The hyperfine ground state of a quantum dot with 223 nuclei

A spin 1/2, S₁, has H = Σ A S₁·I (model values, MHz) with 1 × ⁷¹Ga (I = 3/2, A = 60), 12 × ⁷¹Ga (I = 3/2, A = 50), 12 × ¹¹⁵In (I = 9/2, A = 40), 24 × ²⁷Al (I = 5/2, A = 15), 24 × ⁷¹Ga (I = 3/2, A = 10), 50 × ⁷⁵As (I = 3/2, A = 6), 50 × ¹¹⁵In (I = 9/2, A = 3) and 50 × ²⁷Al (I = 5/2, A = 2). Bound the lowest energy E₀.

Bounds are rounded outwards (lower ones down, upper ones up), term by term in the sums for δ and for the coupled state. Errors come from the printed bounds.

E₀ is at least the sum of the minima of H's parts, and for spins a ≤ b a dot product lies between −a(b+1) and ab. Nucleus by nucleus, E₀ ≥ −60×(1/2)×(3/2 + 1) − 12×50×(1/2)×(3/2 + 1) − 12×40×(1/2)×(9/2 + 1) − 24×15×(1/2)×(5/2 + 1) − 24×10×(1/2)×(3/2 + 1) − 50×6×(1/2)×(3/2 + 1) − 50×3×(1/2)×(9/2 + 1) − 50×2×(1/2)×(5/2 + 1) = −4037.5.

Call the groups' total spins S₂ to S₉. A star of bonds has no sign problem, so by Perron–Frobenius the ground state has each at its largest size, K = 3/2 for S₂, 12×3/2 = 18 for S₃, 12×9/2 = 54 for S₄, 24×5/2 = 60 for S₅, 24×3/2 = 36 for S₆, 50×3/2 = 75 for S₇, 50×9/2 = 225 for S₈ and 50×5/2 = 125 for S₉. Lieb–Mattis gives its total spin, S = |3/2 + 18 + 54 + 60 + 36 + 75 + 225 + 125 − 1/2| = 594. The collinear state gives E₀ ≤ −(1/2)×(60×3/2 + 50×18 + 40×54 + 15×60 + 10×36 + 6×75 + 3×225 + 2×125) = −2892.5, and group by group E₀ ≥ −60×(1/2)×(3/2 + 1) − 50×(1/2)×(18 + 1) − 40×(1/2)×(54 + 1) − 15×(1/2)×(60 + 1) − 10×(1/2)×(36 + 1) − 6×(1/2)×(75 + 1) − 3×(1/2)×(225 + 1) − 2×(1/2)×(125 + 1) = −2985.5.

Slice the couplings into nested layers, each with one coupling to a sum of spins S(…):
  10 S₁·S₂ ≥ −10×(1/2)×(3/2 + 1) = −12.5
  10 S₁·S(2,3) ≥ −10×(1/2)×(39/2 + 1) = −102.5
  25 S₁·S(2,3,4) ≥ −25×(1/2)×(147/2 + 1) = −931.25
  5 S₁·S(2,3,4,5) ≥ −5×(1/2)×(267/2 + 1) = −336.25
  4 S₁·S(2…6) ≥ −4×(1/2)×(339/2 + 1) = −341
  3 S₁·S(2…7) ≥ −3×(1/2)×(489/2 + 1) = −368.25
  S₁·S(2…8) ≥ −1×(1/2)×(939/2 + 1) = −235.25
  2 S₁·S(2…9) ≥ −2×(1/2)×(1189/2 + 1) = −595.5
So E₀ ≥ −2922.5.

For spin 1/2 and A > 0 the ground state has every group up and the central spin down, mixed with single flip-flops. Its energy is −ΣAK/2 − δ, where the secular equation reads δ = Σ A²K/(2ΣAK + 2δ − A). Here 2ΣAK = 11570 and A²K = 60²×3/2 = 5400, 50²×18 = 45000, 40²×54 = 86400, 15²×60 = 13500, 10²×36 = 3600, 6²×75 = 2700, 3²×225 = 2025, 2²×125 = 500. The right side falls with δ, so upper and lower bounds alternate, starting from half the largest A:
  δ ≤ 30 gives δ ≥ 5400/11570 + 45000/11580 + 86400/11590 + 13500/11615 + 3600/11620 + 2700/11624 + 2025/11627 + 500/11628 ≥ 0.46 + 3.88 + 7.45 + 1.16 + 0.3 + 0.23 + 0.17 + 0.04 = 13.69
  δ ≥ 13.69 gives δ ≤ 5400/11537.38 + 45000/11547.38 + 86400/11557.38 + 13500/11582.38 + 3600/11587.38 + 2700/11591.38 + 2025/11594.38 + 500/11595.38 ≤ 0.47 + 3.9 + 7.48 + 1.17 + 0.32 + 0.24 + 0.18 + 0.05 = 13.81
So E₀ ≥ −(11570/4 + 13.81) = −2906.31, and E₀ ≤ −2906.19.

From above, couple spins of sizes a and b to c (a ⊗ b → c), step by step. In a coupled state Sᵢ acts as gᵢS(X) (projection theorem), with g = 1 at first. Joining X to Y adds the energy G times the product S(X)·S(Y), where G = Σ A gᵢgⱼ over the bonds between them:
  Align S(2…6) to 339/2: g = 1/113 for spin 3/2, 12/113 for spin 18, 24/113 for spin 36, 36/113 for spin 54 and 40/113 for spin 60.
  Align S(7,8,9) to 425: g = 3/17 for spin 75, 5/17 for spin 125 and 9/17 for spin 225.
  S₁ with S(2…6), 1/2 ⊗ 339/2 → 169: product (28730 − 0.75 − 28899.75)/2 = −85.25, G = 60×(1/113) + 50×(12/113) + 40×(36/113) + 15×(40/113) + 10×(24/113) = 2940/113, energy < −2218.0; g scales by (0.75 − 85.25)/28730 = −1/340 and 341/340.
  S(1…6) with S(7,8,9), 169 ⊗ 425 → 594: product (353430 − 28730 − 181050)/2 = 71825, G = 6×(−1/340)×(3/17) + 3×(−1/340)×(9/17) + 2×(−1/340)×(5/17) = −11/1156, energy −46475/68.
So E₀ ≤ −2218.0 − 46475/68 < −2901.4, with S = 594.

Diagonalizing 9 states certifies −2906.268 ≤ E₀ ≤ −2906.267 MHz. Measured from the upper end, and relative to the 13.767 that it gains below the collinear state, the errors are 8217% for nuclei, 576% for groups, 118% for layers, 0.31% for δ's lower bound on E₀ and 35% for the coupled state. At total Sᶻ = 594, ⟨Sᶻ⟩ ≈ −0.498 for S₁, 1.500 for S₂, 17.999 for S₃, 53.999 for S₄, 60.000 for S₅, 36.000 for S₆, 75.000 for S₇, 225.000 for S₈ and 125.000 for S₉.